Periodic minorants for the fluxonium potential φ² − 16 cos φ − 1.6 cos 2φ

A Josephson junction shunted by an inductor, at zero flux, has H = 4n² + V in units of its charging energy, with V = φ² − 16 cos φ − 1.6 cos 2φ. Here n = −i d/dφ, and φ runs over the whole line. Bound the two lowest levels, E₀ and E₁.

Bounds, including those on π² and E₁ − E₀, are rounded outwards (lower ones down, upper ones up). Gaps come from the printed numbers.

Replacing the cosines by −17.6 leaves an oscillator of frequency 4, so E₀ ≥ −15.60 and E₁ ≥ −11.60. To do better, take a whole number M, put z = cos(φ/M), and keep the first J of the positive terms in φ² = M²[2(1 − z) + (1/3)(1 − z)² + (4/45)(1 − z)³ + …], for |φ| ≤ πM. Neumann cuts at ±πM only lower the levels, so in each parity the lesser of the inner level and the least V outside is a lower bound. With M = 3, V > 70.6 outside, as π² > 9.8, and J = 1 gives V ≥ −51.2z⁶ + 76.8z⁴ − 64z³ − 28.8z² + 30z + 19.6 inside. The inner problem's lowest even and odd states ψ have the sign of a factor G, so μₜ = ∫zᵗGψ dφ are moments of a positive measure (Handy and Bessis). Write (H − E)Gh(z) = GR, with primes for d/dz. Then ∫GRψ dφ = 0 is their recursion.
For E₀, with G = 1 and μ₀ = 1:
  R = ((4/9)z² − 4/9)h″ + (4/9)zh′ + (−51.2z⁶ + 76.8z⁴ − 64z³ − 28.8z² + 30z + 19.6 − E)h
  −51.2μₜ₊₆ + 76.8μₜ₊₄ − 64μₜ₊₃ − 28.8μₜ₊₂ + 30μₜ₊₁ + [(2/45)(10t² + 441) − E]μₜ − (4/9)t(t − 1)μₜ₋₂ = 0
  μ₆ = (98 − 5E + 150μ₁ − 144μ₂ − 320μ₃ + 384μ₄)/256
  μ₇ = (902μ₁ − 45Eμ₁ + 1350μ₂ − 1296μ₃ − 2880μ₄ + 3456μ₅)/2304
  μ₈ = (2566 − 135E + 4050μ₁ − 1964μ₂ − 90Eμ₂ − 5940μ₃ + 7776μ₄ − 5760μ₅)/4608
At E = −11.5,
  h = z⁶ − 4z⁵ + 6.7z⁴ − 6.07z³ + 3.19z² − 0.945z + 0.1268
  h′ = 6z⁵ − 20z⁴ + 26.8z³ − 18.21z² + 6.38z − 0.945
  h″ = 30z⁴ − 80z³ + 80.4z² − 36.42z + 6.38
  R = −51.2z¹² + 204.8z¹¹ − 266.24z¹⁰ − 60.416z⁹ + 578.432z⁸ − 701.392z⁷ + 361.11984z⁶ − (15697/225)z⁵ + (4379327/112500)z⁴ − (2821529/45000)z³ + (8357611/225000)z² − (58913/6000)z + 249283/225000
R is positive for −1 < z < 1, with minimum 4.4×10⁻⁵ at z ≈ 0.931. As h > 0 too, the local energy E + R/h exceeds E, and E₀ > −11.5 (Barta).
For E₁, with G = sin(φ/6) and μ₀ = 1:
  R = ((4/9)z² − 4/9)h″ + ((8/9)z + 4/9)h′ + (−51.2z⁶ + 76.8z⁴ − 64z³ − 28.8z² + 30z + 887/45 − E)h
  −51.2μₜ₊₆ + 76.8μₜ₊₄ − 64μₜ₊₃ − 28.8μₜ₊₂ + 30μₜ₊₁ + [(1/45)(20t² + 20t + 887) − E]μₜ + (4/9)tμₜ₋₁ − (4/9)t(t − 1)μₜ₋₂ = 0
  μ₆ = (887 − 45E + 1350μ₁ − 1296μ₂ − 2880μ₃ + 3456μ₄)/2304
  μ₇ = (20 + 927μ₁ − 45Eμ₁ + 1350μ₂ − 1296μ₃ − 2880μ₄ + 3456μ₅)/2304
  μ₈ = (2581 − 135E + 4130μ₁ − 1874μ₂ − 90Eμ₂ − 5940μ₃ + 7776μ₄ − 5760μ₅)/4608
At E = −3,
  h = z⁶ + 10z⁵ − 20z⁴ + 21.5z² − 15.9z + 3.684
  h′ = 6z⁵ + 50z⁴ − 80z³ + 43z − 15.9
  h″ = 30z⁴ + 200z³ − 240z² + 43
  R = −51.2z¹² − 512z¹¹ + 1100.8z¹⁰ + 704z⁹ − 3305.6z⁸ + 1836.08z⁷ + (13387258/5625)z⁶ − (637652/225)z⁵ + (327488/5625)z⁴ + (835537/1125)z³ + (389192/5625)z² − (55262/225)z + 323381/5625
R is positive for −1 < z < 1, with minimum 0.015 at z ≈ 0.860. Also h > 0, so E₁ > −3.

The table has the best bounds found for other M and J too, each with an exactly checked h. Diagonalization guides the choice of M, E and the highest moment, and the times leave out the lower orders run first. The gap is from E₀'s lower bound to its best upper bound, which is given below, relative to E₁ − E₀ ≈ 12.2.

M | J | highest moment in either parity | E₀ ≥ | E₁ ≥ | gap | seconds
3 | 1 | 32 | −11.0449 | 1.137 | 2.6×10⁻⁴ | 1
3 | 2 | 32 | −11.041829 | 1.15677 | 6.7×10⁻⁶ | 1
4 | 1 | 40 | −11.0436 | 1.146 | 1.5×10⁻⁴ | 2
4 | 3 | 40 | −11.04174751 | 1.157583 | 6.1×10⁻⁸ | 3
5 | 4 | 48 | −11.0417490 | 1.15759375 | 1.8×10⁻⁷ | 5
6 | 8 | 56 | −11.04174722 | 1.15759418 | 3.8×10⁻⁸ | 9

For M = 4 and J = 3 the potential is (−9216z⁸ + 18432z⁶ − 17280z⁴ − 64z³ + 8496z² − 2112z + 952)/45. Moments up to z⁸, z¹², z¹⁶, z²⁰, z²⁴, z³² and z⁴⁰ give E₀ ≥ −17.7, −12.1, −11.21, −11.061, −11.0436, −11.041759 and −11.04174751.

From above, a Gaussian of variance v, and φ times it, have the energies
  1/v + v − 16 exp(−0.5v) − 1.6 exp(−2v)
  3/v + 3v − 16(1 − v) exp(−0.5v) − 1.6(1 − 4v) exp(−2v)

oscillator states of each parity | v | E₀ ≤ | E₁ ≤
1 | 0.3 | −11.016 | 1.44
4 | 0.3 | −11.041687 | 1.1592
12 | 0.3 | −11.04174676 | 1.15759450
45 | 0.4 | −11.04174676 | 1.15759443

So the best bounds put the transition energy E₁ − E₀ in [12.19934094, 12.19934165].